A conformal image of the disc, of degree 5

The region is the image of |z| < 1 under f = z + z²/2 + z³/6 + z⁴/8 + z⁵/20. Bound the lowest eigenvalue λ of the continuum −∇² with a hard wall.

Bounds are rounded outwards (lower ones down, upper ones up). Gaps and percentages come from the printed bounds.

Here f′ = 1 + z + z²/2 + z³/2 + z⁴/4. As (1 − z)f′ = 1 − z²/2 − z⁴/4 − z⁵/4 has a positive real part, f is close-to-convex and so one-to-one (Kaplan). Pulled back to the disc, with z = r exp(iθ), the problem is −∇²ψ = λ|f′|²ψ. The area is π(1 + 1/2 + 1/12 + 1/16 + 1/80) ≤ 1.65834π, so with j = 2.4048255…, Faber–Krahn gives λ ≥ j²/1.65834 ≥ 3.487. The trial state 1 − r² gives λ ≤ 1/(1/6 + 1/24 + 1/240 + 1/480 + 1/3360) ≤ 4.654. The torsion function solves −∇²w₁ = |f′|² term by term:

source | term of w₁ | ∫source×w₁/π
1 | (1 − r²)/4 | 337/1920
r² | (1 − r⁴)/16 | 0.06090
r⁴/4 | (1 − r⁶)/144 | 0.00780
r⁶/4 | (1 − r⁸)/256 | 0.00476
r⁸/16 | (1 − r¹⁰)/1600 | 0.00080
2r × cos θ | (r − r³)/4 × cos θ | 9/160
r³ × cos θ | (r − r⁵)/24 × cos θ | 0.01436
r⁵/2 × cos θ | (r − r⁷)/96 × cos θ | 0.00437
r⁷/4 × cos θ | (r − r⁹)/320 × cos θ | 0.00147
r² × cos 2θ | (r² − r⁴)/12 × cos 2θ | 17/2880
r⁴ × cos 2θ | (r² − r⁶)/32 × cos 2θ | 0.00361
r⁶/4 × cos 2θ | (r² − r⁸)/240 × cos 2θ | 0.00061
r³ × cos 3θ | (r³ − r⁵)/16 × cos 3θ | 1/480
r⁵/2 × cos 3θ | (r³ − r⁷)/80 × cos 3θ | 0.00070
r⁴/2 × cos 4θ | (r⁴ − r⁶)/40 × cos 4θ | 1/4800

The last column adds up to m₁ ≤ 0.33935. The disc with the same torsional rigidity πm₁ has a lower level (Kohler-Jobin), so λ ≥ j²/√(8m₁) ≥ 3.5099. Iterate −∇²wₙ₊₁ = |f′|²wₙ exactly, with mₙ = ∫|f′|²wₙ/π and m₀ = area/π. Then wₙ has the energy m₂ₙ₋₁/m₂ₙ, an upper bound, and the variance m₂ₙ₋₂/m₂ₙ − (m₂ₙ₋₁/m₂ₙ)². From below, Payne–Rayner's (∫ψ)² ≥ (4π/λ)∫ψ² gives λ²ⁿ⁺¹ ≥ 4/m₂ₙ, and Temple can use λ₂ ≥ 6.97, twice Faber–Krahn's bound (Krahn–Szegő).

n | m₂ₙ₋₁ | m₂ₙ | variance | Payne–Rayner | Temple | upper | Temple's gap/upper | time so far
1 | 0.3393433 | 0.09291733 | 4.51 | 3.5047 | 2.292 | 3.6521 | 37% | 3 ms
2 | 0.02625261 | 0.007454942 | 0.063 | 3.5149 | 3.503 | 3.522 | 0.54% | 10 ms
3 | 0.002118898 | 0.0006023505 | 0.0021 | 3.5158 | 3.51711 | 3.51772 | 0.017% | 50 ms

The best mixtures of the first two, three and four iterates put λ in [3.5095, 3.5182], [3.517557, 3.517579] and [3.517577, 3.517578]. Against the last upper bound, Faber–Krahn is 0.87% too low, and Kohler-Jobin 0.22%.